Consistent marginals for the spin-1 Heisenberg sawtooth chain with a field along z

Each cell n ∈ ℤ has spins aₙ and bₙ of length 1 (ħ = 1), and

H = Σₙ [aₙ·bₙ + bₙ·aₙ₊₁ + 0.25 aₙ·aₙ₊₁ − 2 (aᶻₙ + bᶻₙ)].

Bound the ground-state energy per cell, e, by requiring a cluster's density matrix to look translation invariant.

Gaps and percentages come from the printed, rounded numbers, unless stated otherwise.

On the consecutive sites b₁, a₂, b₂, a₃, b₃ (written b₁…b₃), sharing each term equally among its copies gives

K = (1/2) (a₂·b₂ + a₃·b₃ + b₁·a₂ + b₂·a₃) + (1/4) a₂·a₃ − aᶻ₂ − aᶻ₃ − (2/3) (bᶻ₁ + bᶻ₂ + bᶻ₃),

whose translates add up to H. The lowest sectors of K begin at −3.347 for total Sᶻ = 1 (45 states), −3.464 for 2 (30) and −3.292 for 3 (15). So e ≥ −3.464 (bounds are verified and rounded outwards). Averaged over translations, the true state has the same reduced density matrix (marginal) on b₁a₂b₂ and b₂a₃b₃, and minimizing ⟨K⟩ under that condition raises the bound to −3.291. To see what matters, each row below requires one more operator to have the same mean on all its copies in the cluster. Each was picked for its gain and simplicity, from up to 13 tried at that step.

operator | copies' means in the previous optimal density matrix | e ≥ | part of the full gain so far | lost if only this row is dropped (from unrounded values)
bᶻₙ | 0.57, 0.19, 0.57 | −3.409 | 32% | 17%
(bᶻₙ)² | 0.537, 0.597, 0.537 | −3.401 | 36% | under 0.1%
aˣₙbˣₙ + aʸₙbʸₙ | −0.85, −1.03 | −3.393 | 41% | under 0.1%
bₙ·aₙ₊₁ | −1.33, −0.66 | −3.334 | 75% | 11%
aₙ·bₙ | −0.92, −1.17 | −3.298 | 96% | 0.8%
(bᶻₙ)²aᶻₙ₊₁ | 0.080, 0.119 | −3.295 | 98% | 2%
aᶻₙ(bᶻₙ)² | 0.116, 0.100 | −3.294 | 98% | 0.7%

The multipliers of these conditions add terms that cancel between translates. Rounded, they give the certificate

K′ = 0.7 a₂·b₂ + 0.3 a₃·b₃ + 0.3 b₁·a₂ + 0.7 b₂·a₃ + 0.25 a₂·a₃ − aᶻ₂ − aᶻ₃ − 0.3 bᶻ₁ − 1.4 bᶻ₂ − 0.3 bᶻ₃ − 0.2 (bᶻ₁)²aᶻ₂ + 0.2 (bᶻ₂)²aᶻ₃ + 0.2 aᶻ₂(bᶻ₂)² − 0.2 aᶻ₃(bᶻ₃)².

The multiplier of (bᶻₙ)² rounds to zero. The multiplier of aˣₙbˣₙ + aʸₙbʸₙ rounds to zero. The lowest sectors of K′ begin at −3.294 for total Sᶻ = 1, −3.296 for 2 and −3.269 for 3. So e ≥ −3.296. The last row's −3.294 uses the multipliers before rounding, and the full −3.291 uses all the conditions, in separate certificates.

Matrix-product states of bond dimension χ give e ≤ −3.178 (χ = 2), −3.223 (χ = 4), −3.230 (χ = 8) and −3.231 (χ = 16 to 32). The best product state found has −2.750, so the correlation energy is about 0.481. The table's three lower bounds impose no condition, equal means for the terms of H, and equal marginals. The gap from the third to −3.231 is given relative to the correlation energy.

best cluster tried of each length | states | no condition | terms of H | marginals | gap | time
a₁b₁a₂ | 27 | −3.542 | −3.542 | −3.542 | 65% | 0.06 s
a₁…b₂ | 81 | −4.188 | −3.336 | −3.322 | 19% | 0.1 s
b₁…b₃ | 243 | −3.464 | −3.311 | −3.291 | 12% | 0.2 s
a₁…b₃ | 729 | −3.723 | −3.286 | −3.275 | 9.1% | 2 s

Hence −3.275 ≤ e ≤ −3.231. The lower bound comes from the marginals on a₁…b₃, by a separate certificate that is not printed. On a₁…b₃, operators outside H close 20% of the gap left at −3.286.

uncertified mean (a selection) | optimum on 5 spins | on 6 | trial state
aₙ·bₙ | −1.009 | −1.045 | −0.970
bₙ·aₙ₊₁ | −1.009 | −1.046 | −0.970
aₙ·aₙ₊₁ | 0.888 | 0.824 | 0.783
aᶻₙ | 0.366 | 0.346 | 0.365
bᶻₙ | 0.381 | 0.348 | 0.379
(bᶻₙ)² | 0.581 | 0.587 | 0.593
aˣₙbˣₙ + aʸₙbʸₙ | −0.939 | −0.943 | −0.903
(bᶻₙ)²aᶻₙ₊₁ | 0.118 | 0.119 | 0.129

The optimum has entropy 0.54 bits on b₁…b₃ but 1.78 on b₁a₂b₂, a drop that no translation-invariant state can have. On a₁…b₃ the drop is 1.4 bits.

With coefficient g on O = aᶻₙ + bᶻₙ, equal marginals within a₁…b₃ and freshly optimized trial states with χ ≤ 16 give:

g | e ≥ | e ≤ | product state | gap | ⟨O⟩ at the optimum | in the trial state
−0.5 | −2.663 | −2.623 | −1.812 | 4.9% | 0.000 | 0.000
−1 | −2.756 | −2.712 | −2.000 | 6.2% | 0.313 | 0.302
−2 | −3.275 | −3.231 | −2.750 | 9.1% | 0.694 | 0.744
−3 | −4.267 | −4.233 | −4.000 | 15% | 1.318 | 1.267
−4 | −5.750001 | −5.749999 | −5.750000 | too little correlation energy | 1.737 | 2.000